A strict-correlation bound on the ground state of two electrons hopping on 5 sites of a simple cubic lattice

A finite lattice model has two spin-polarized electrons, at most one per site. The sites are A (1,1,0), B (1,0,1), C (0,1,1), D (1,1,1), E (0,1,2). The Coulomb pair energy 120/r is rounded to w = 120, 85, 69, 54 at squared distances r² = 1, 2, 3, 5. A neutralizing background, −(2/5)Σ_j w_ij, gives the rounded site energies v = A −138, B −144, C −164, D −178, E −131. With n_i counting the particles on site i, the Hamiltonian is Ĥ = T + Σ v_i n_i + W, where W is the total repulsion and T hops with amplitude −t = −20 along the bonds AD, BD, CD, CE. E₀ is its lowest eigenvalue.

Bounds are rounded outwards (lower ones down, upper ones up). Gaps come from the printed numbers.

The pair energies are
   B  C   D   E
A 85 85 120  54
B    85 120  69
C       120 120
D            85

Upper bounds. Without hopping, the best configuration (list of occupied sites) is DE, with repulsion 85 and site energy −309, so E₀ ≤ −224. A trial vector from diagonalizing 10 states gives E₀ ≤ −270.51, with ⟨n⟩ = A 0.22, B 0.24, C 0.53, D 0.55, E 0.46. Gaps are relative to the 46.51 that hopping gains.

Lower bounds. For any potential u, Ĥ = (T + Σ (v_i + u_i) n_i) + (W − Σ u_i n_i). The first part describes free fermions, and is at least the sum of its lowest filled levels, which are rounded down here. The second is classical, and is at least its minimum over the 10 configurations.
1. Take u = 0. The filled levels sum to −202.94 − 166.25 = −369.19. The classical minimum is 54, at AE. So E₀ ≥ −315.19 (gap 96%).
2. Take u = −v, which leaves bare hopping. The filled levels sum to −36.96 − 15.31 = −52.27. The classical minimum is 85 − 309 = −224, at DE. So E₀ ≥ −276.27 (gap 12%).
3. Take the mean field of the trial occupations, Σ_{j≠i} w_ij ⟨n_j⟩, rounded and shifted: u = (17, 22, 21, 19, 0). The filled levels sum to −183.86 − 151.24 = −335.10. The classical minimum is 54 − 17 = 37, at AE. So E₀ ≥ −298.10 (gap 59%).
4. Maximize over u, which is Kohn–Sham theory with the strictly correlated functional, and round: u = (12, 12, 34, 46, 0). The filled levels sum to −167.71 − 145.79 = −313.50. The classical minimum is 85 − 46 = 39, at AC (tied with BC and DE). So E₀ ≥ −274.50 (gap 8.6%).

Before u is rounded, mixtures of the free ground states and of the classical minima share one density, A 0.18, B 0.30, C 0.48, D 0.52, E 0.52 (uncertified). The determinant of the filled levels is itself a trial state, with energy at most −269.0. The gap of 3.99 has two sources: the trial vector lies 1.00 above step 4's sum of levels and 2.99 above its classical minimum. Eight of the vector's likeliest configurations are
configuration | repulsion W | Σu | W − Σu above its minimum | probability
DE | 85 | 46 | 0 | 0.271
CD | 120 | 80 | 1 | 0.262
BC | 85 | 46 | 0 | 0.145
AC | 85 | 46 | 0 | 0.116
AE | 54 | 12 | 3 | 0.096
BE | 69 | 12 | 18 | 0.078
BD | 120 | 58 | 23 | 0.013
CE | 120 | 34 | 47 | 0.012

Changing the hopping, with u optimized anew and each gap relative to that hopping's gain:
t | E₀ ≥, with u = 0 | E₀ ≥, best u | E₀ ≤ | gap
2 | −288.4 | −228.26 | −226.44 | 75%
8 | −293.3 | −243.39 | −240.17 | 20%
20 | −315.2 | −274.50 | −270.51 | 8.6%
80 | −464.8 | −431.12 | −426.44 | 2.3%
200 | −776.7 | −744.65 | −739.78 | 0.94%